The vertical doublet–quartet gap of GaSi, by partitioning

GaSi has a bond of 2.44 Å, with z pointing from Ga to Si. Ĥ is the Coulomb Hamiltonian of 7 electrons (38 more are frozen) in 8 orbitals: 10σ² 11σ² 12σ¹ 5π² of Hartree–Fock (ROHF) in cc-pVTZ, and the 3 virtual combinations closest to the STO-3G space. Its rounded integrals define a finite-basis problem, not the continuum one. Energies are in mEh, with totals counted from E(ROHF) = −2212.172 Eh. The spin-averaged Fock levels are 10σ −589 (65% on Si), 11σ −400 (69% on Ga), 12σ −135 (57% on Si), 5π −117 (80% on Si), 6π 150 (81% on Ga) and 13σ 369 (53% on Ga). Percentages are uncertified weights of orbitals on atoms and, below, of vectors in excitations i → a of the ROHF determinant (only the largest are listed). The active orbitals are then relaxed to minimize the mean energy of the two states below (CASSCF), and keep their names.

Bound G = E(quartet) − E(doublet) between the lowest states of each spin in these orbitals (labels in C₂v), from growing sets of perturbatively selected configurations. Bounds are rounded outwards. Widths are taken from the printed bounds; other table entries, intermediate steps and diagnostics use unrounded values.

As an exception, the bounds on G come from the printed bounds on the two energies. The Ritz bound U is rounded up.

Each set starts from the heaviest configuration in its spin's lowest state, as found by an untimed diagonalization. The kept configurations give a Ritz bound U, with residual r. Replacing Ĥ's block among the others by anything smaller gives a lower bound, as a small Schur complement. Two choices are a flat floor q, and a scaled diagonal U + κ(D − U), with D each configuration's mean energy. The best q and κ are found from that whole block, and proved by Cholesky factorizations. For small r, the scaled bound is usually about U − e₂/κ, where e₂ = Σr²/(D − U) is the second-order correction.

The doublet (560 ²A₂ states) starts from ROHF's occupations. Its largest second-order terms are 15.4 (11σ → 13σ), 8.98 (11σ² → 6π²) and 8.02 (12σ 5π → 6π 13σ). 
kept | ms | U | ‖r‖ | q | flat bound | e₂ | κ | scaled bound | state that limits κ
2 | 68 | 43.2 | 196 | 86 | −132.9 | 68.6 | 0.18 | −106.6 | 68% 5π → 6π
7 | 64 | 29.6 | 176 | 87 | −119.8 | 51.2 | 0.22 | −89.0 | 67% 5π → 6π
16 | 63 | 16.8 | 154 | 93 | −105.4 | 36.8 | 0.28 | −71.5 | 72% 5π → 6π
49 | 68 | −8.5 | 95.3 | 114 | −78.5 | 10.6 | 0.43 | −37.9 | 81% 5π → 6π
117 | 80 | −16.6 | 55.0 | 369 | −25.6 | 2.74 | 0.63 | −21.4 | 20% 11σ 12σ → 6π²
253 | 130 | −18.97 | 26.4 | 430 | −20.65 | 0.540 | 0.71 | −19.77 | 18% 11σ² → 6π²
With 117 kept, the scaled bound is 1.9 under the uncertified −19.541, and the flat one 6.1. Plain U − e₂ is no bound: with 49 kept it gives −19.1, above that −19.541.

The quartet (352 ⁴A₂ states) starts from ROHF's occupations. Its largest second-order terms are 9.01 (11σ² → 6π²), 8.87 (11σ 5π → 12σ 6π) and 8.23 (11σ → 13σ). With a residual norm of 178.54 and q = 63, the flat bound is 33.04 − √(29.96² + 178.54²) > −148.1.
kept | ms | U | ‖r‖ | q | flat bound | e₂ | κ | scaled bound | state that limits κ
1 | 22 | 3.1 | 179 | 63 | −148.1 | 59.3 | 0.25 | −118.2 | 55% 11σ → 12σ
5 | 22 | −4.1 | 165 | 64 | −139.7 | 47.5 | 0.27 | −107.9 | 53% 11σ → 12σ
16 | 24 | −27.3 | 119 | 79 | −111.6 | 21.0 | 0.37 | −78.0 | 55% 11σ → 12σ
35 | 25 | −40.0 | 84.6 | 242 | −65.8 | 7.63 | 0.59 | −53.3 | 28% 11σ 5π² → 12σ 6π²
78 | 29 | −46.1 | 46.9 | 330 | −52.7 | 2.08 | 0.67 | −49.5 | 45% 11σ 5π → 6π 13σ
160 | 46 | −47.5 | 30.1 | 336 | −50.2 | 0.760 | 0.71 | −48.7 | 50% 11σ 12σ → 6π²
With 78 kept, the scaled bound is 1.2 under the uncertified −48.334, and the flat one 4.4. Plain U − e₂ is no bound: with 35 kept it gives −47.63, above that −48.334. Ignoring the signs outside the kept 78, as Gershgorin's discs do, would cut κ from 0.67 to 0.004.

Factorizations show that no other symmetry of either spin in this space falls below its bound. Row by row, with the better lower bound, G lies in [−161.4, 109.7], [−137.5, 84.9], [−94.8, 44.2], [−44.8, −2.1], [−32.9, −24.7] and [−29.73, −27.73]. The last is [−0.809, −0.754] eV, with a width of 6.9% of the uncertified |G| = 28.79 mEh. In this space the quartet is lower, as row 4 is the first to show.

Varying Ga–Si, with new orbitals and about 45% kept:
Ga–Si | doublet | energy | quartet | energy | G
2.10 Å | ²B₁, 81% 12σ → 5π | [−3.73, −2.88] | ⁴A₂, 91% ROHF's occupations | [−22.23, −21.50] | [−19.35, −17.77]
2.44 Å | ²A₂, 88% ROHF's occupations | [−19.77, −18.97] | ⁴A₂, 90% ROHF's occupations | [−48.7, −47.5] | [−29.73, −27.73]
2.90 Å | ²B₁, 88% 5π → 12σ | [−10.93, −10.15] | ⁴A₂, 90% ROHF's occupations | [−35.4, −34.1] | [−25.25, −23.17]
3.30 Å | ²B₁, 85% 5π → 12σ | [0.6, 1.7] | ⁴A₂, 89% ROHF's occupations | [−15.3, −13.9] | [−17.0, −14.5]
3.90 Å | ²A₂, 92% ROHF's occupations | [20.221, 20.274] | ⁴A₂, 93% ROHF's occupations | [10.099, 10.171] | [−10.175, −10.050]

So G is lower at 2.44 Å than at any other value shown.